Free energy of the Ising model with three-spin terms on the medial trellis lattice

The infinite medial trellis lattice has sites A to E in each cell (x,y). The bonds are A–B, A–B(1,0), A–D(1,−1), A–E(0,−1), B–C, B–C(−1,0), C–D, C–E, D–E, D–E(−1,0) and their translates, where a bare letter means cell 0. Each site has a spin + or −, and δᵢⱼ is 1 for equal spins and 0 otherwise. Likewise uᵢ = 1 marks a + spin, and tᵢⱼₖ = 1 three spins whose product is +. The Boltzmann weight has a factor (3/2)^δᵢⱼ for each bond and (3/2)^(tᵢⱼₖ) for each triangle of bonds. Z sums these weights on a box of N sites with free boundaries. Bound p = lim (ln Z)/N, which is −βf per site.

Bounds are rounded outwards (lower ones down, upper ones up), and the gaps between them come from the printed numbers.

The best product state found is uniform. By Gibbs–Bogoliubov, p is at least any state's entropy plus its mean log weight, here ln 2 + ln(3/2) + (1/5) ln(3/2), so p ≥ 1.1797.

Order the sites by y, then x, then letter, and write the weight as a product of one factor W per site, which depends on that site and on a few earlier ones, its shield. Summing over the last site turns its W into a number R(shield), and so on backwards, so each site multiplies Z by between min R and max R. Moving a positive factor from some sites in one W to their translates in another leaves p unchanged, and can make R more even. Each site is numbered 0, and its shield 1, 2, … is the first k of its list, but always includes those before the semicolon, with which it interacts.
A: D(1,−1), E(0,−1); A(−1,0), C(−1,0), D(2,−1), E(1,−1), E(−1,0), D(3,−1), E(2,−1)
B: A, C(−1,0), A(−1,0); E(−1,0), D(2,−1), E(1,−1), D(3,−1), E(2,−1), D(−1,0)
C: B; E(−1,0), A, D(2,−1), E(1,−1), D(3,−1), E(2,−1), D(−1,0), E(−2,0)
D: C, E(−1,0); D(−1,0), E(−2,0), A, D(2,−1), E(1,−1), D(−2,0), E(−3,0)
E: D, C; A, E(−1,0), D(2,−1), E(1,−1), D(3,−1), E(2,−1), D(−1,0)

With nothing moved, only the sites that interact with site 0 matter.
A: W = (3/2)^(t₀₁₂ + δ₀₁ + δ₀₂), so R(++) = 27/8 + 1 = 35/8, R(+−) = R(−+) = R(−−) = 3/2 + 9/4 = 15/4.
B: W = (3/2)^(δ₀₁ + δ₀₂ + δ₀₃), so R(+++) = R(−−−) = 27/8 + 1 = 35/8, and otherwise R = 15/4.
C: W = (3/2)^δ₀₁, and R = 3/2 + 1 = 5/2 always.
D: W = (3/2)^(δ₀₁ + δ₀₂), so R(++) = R(−−) = 9/4 + 1 = 13/4, R(+−) = R(−+) = 2×3/2 = 3.
E: W = (3/2)^(t₀₁₂ + δ₀₁ + δ₀₂), so R(++) = 27/8 + 1 = 35/8, R(+−) = R(−+) = R(−−) = 3/2 + 9/4 = 15/4.
Hence 15/4 × 15/4 × 5/2 × 3 × 15/4 ≤ e^(5p) ≤ 35/8 × 35/8 × 5/2 × 13/4 × 35/8, and 1.196 ≤ p ≤ 1.305.

At k = 1, move factors from 1,2 of A to 0,2 of D; 1,2 of E to 0,1 of D; 1 of A to 0 of D; 2 of A to 0 of E; 1 of D to 0 of C; 2 of D to 0 of E; 2 of E to 0 of C and 1 of E to 0 of D.
A: W = (3/2)^(t₀₁₂ + δ₀₁ + δ₀₂) · (12/13)^(u₁ + u₂ + δ₁₂), so R(++) = 2.6545 + 0.7865 = 3.441, R(+−) = R(−+) = R(−−) = 1.385 + 2.077 = 3.462.
B: W = (3/2)^(δ₀₁ + δ₀₂ + δ₀₃), so R(+++) = R(−−−) = 27/8 + 1 = 35/8, and otherwise R = 15/4.
C: W = (3/2)^δ₀₁ · (23/22)^u₀ · (11/10)^u₀, so R(+) = 69/40 + 1 = 109/40, R(−) = 23/20 + 3/2 = 53/20.
D: W = (3/2)^(δ₀₁ + δ₀₂) · (13/12)^(u₀ + δ₀₂) · (11/10)^(u₀ + δ₀₁) · (22/23)^u₁ · (23/24)^u₂, so R(++) = 2.929 + 0.917 = 3.846, R(+−) = 1.881 + 1.554 = 3.435, R(−+) = 1.856 + 1.581 = 3.437, R(−−) = 1.192 + 2.681 = 3.873.
E: W = (3/2)^(t₀₁₂ + δ₀₁ + δ₀₂) · (10/11)^(u₁ + u₂ + δ₁₂) · (13/12)^u₀ · (24/23)^u₀, so R(++) = 2.8664 + 0.7513 ≈ 3.618, R(+−) = R(−+) = R(−−) = 1.542 + 2.045 = 3.587.
Hence, rounding outwards, 3.441 × 15/4 × 53/20 × 3.435 × 3.586 ≤ e^(5p) ≤ 3.462 × 35/8 × 109/40 × 3.873 × 3.618, and 1.208 ≤ p ≤ 1.273.

At k = 2, move factors from 1,2 of A to 0,2 of D; 1,2 of D to 0,2 of C; 1,2 of E to 0,1 of D; 1 of A to 0 of D; 2 of A to 0 of E; 1 of D to 0 of C; 2 of D to 0 of E; 2 of E to 0 of C and 1 of E to 0 of D.
A: W = (3/2)^(t₀₁₂ + δ₀₁ + δ₀₂) · (25/27)^(u₁ + u₂ + δ₁₂), so R(++) = 2.679 + 0.794 = 3.473, R(+−) = R(−+) = R(−−) = 1.389 + 2.083 = 3.472.
B: W = (3/2)^(δ₀₁ + δ₀₂ + δ₀₃), so R(+++) = R(−−−) = 27/8 + 1 = 35/8, and otherwise R = 15/4.
C: W = (3/2)^δ₀₁ · (9/8)^δ₀₂ · (25/24)^u₀ · (21/19)^u₀, so R(++) = 1.943 + 1 = 2.943, R(+−) = 1.727 + 1.125 = 2.852, R(−+) = 1.295 + 1.500 = 2.795, R(−−) = 1.151 + 1.688 = 2.839.
D: W = (3/2)^(δ₀₁ + δ₀₂) · (27/25)^(u₀ + δ₀₂) · (8/9)^δ₁₂ · (21/19)^(u₀ + δ₀₁) · (24/25)^u₁ · (25/26)^u₂, so R(++) = 2.6306 + 0.8205 ≈ 3.451, R(+−) = 1.900 + 1.555 = 3.455, R(−+) = 1.8594 + 1.5941 ≈ 3.454, R(−−) = 1.061 + 2.387 = 3.448.
E: W = (3/2)^(t₀₁₂ + δ₀₁ + δ₀₂) · (19/21)^(u₁ + u₂ + δ₁₂) · (27/25)^u₀ · (26/25)^u₀, so R(++) = 2.8076 + 0.7406 ≈ 3.548, R(+−) = R(−+) = R(−−) = 1.524 + 2.036 = 3.560.
Hence, rounding outwards, 3.472 × 15/4 × 2.795 × 3.448 × 3.548 ≤ e^(5p) ≤ 3.474 × 35/8 × 2.943 × 3.456 × 3.561, and 1.219 ≤ p ≤ 1.263.

Next, arbitrary moved factors are optimized for each side separately, the lower one by a local search. The upper bound is then the Markov entropy decomposition, which replaces the entropy per site by that of a site given its shield. Gaps are relative to Δ = p − 1.1797, the gain over uniformly random states, which is 0.0543 at the midpoint of the best bounds.
k | shield states | p ≥ | p ≤ | gap/Δ | time
1 | 22 | 1.215 | 1.267 | 96% | 0.06 s
2 | 24 | 1.223 | 1.259 | 66% | 0.06 s
3 | 40 | 1.223 | 1.245 | 41% | 0.06 s
4 | 80 | 1.2302 | 1.2381 | 15% | 0.08 s
5 | 160 | 1.2316 | 1.2365 | 9.0% | 0.1 s
6 | 320 | 1.2328 | 1.2352 | 4.4% | 0.1 s
7 | 640 | 1.23358 | 1.23435 | 1.4% | 0.3 s
8 | 1,280 | 1.23373 | 1.23424 | 0.94% | 1 s
9 | 2,560 | 1.23387 | 1.23407 | 0.37% | 5 s

At k = 6, the upper bound is 1.305 with nothing moved, 1.2747 with one-site factors, 1.2373 with pairs, 1.2354 with triples and 1.2352 with four-site factors, as with all factors.

The local distribution that attains the k = 9 upper bound has, uncertified, ⟨δᵢⱼ⟩ = 0.621 and ⟨tᵢⱼₖ⟩ = 0.619, against 0.500 and 0.500 in the product state. With the weight (3/2)^(tᵢⱼₖ) changed to w^(tᵢⱼₖ), w = 10/7 gives p ≤ 1.22213 and w = 63/40 gives p ≤ 1.24628. As p is convex in ln w, with slope (2/5)⟨tᵢⱼₖ⟩, chords to p ≥ 1.23387 prove 0.601 ≤ ⟨tᵢⱼₖ⟩ ≤ 0.636, averaged over triangles.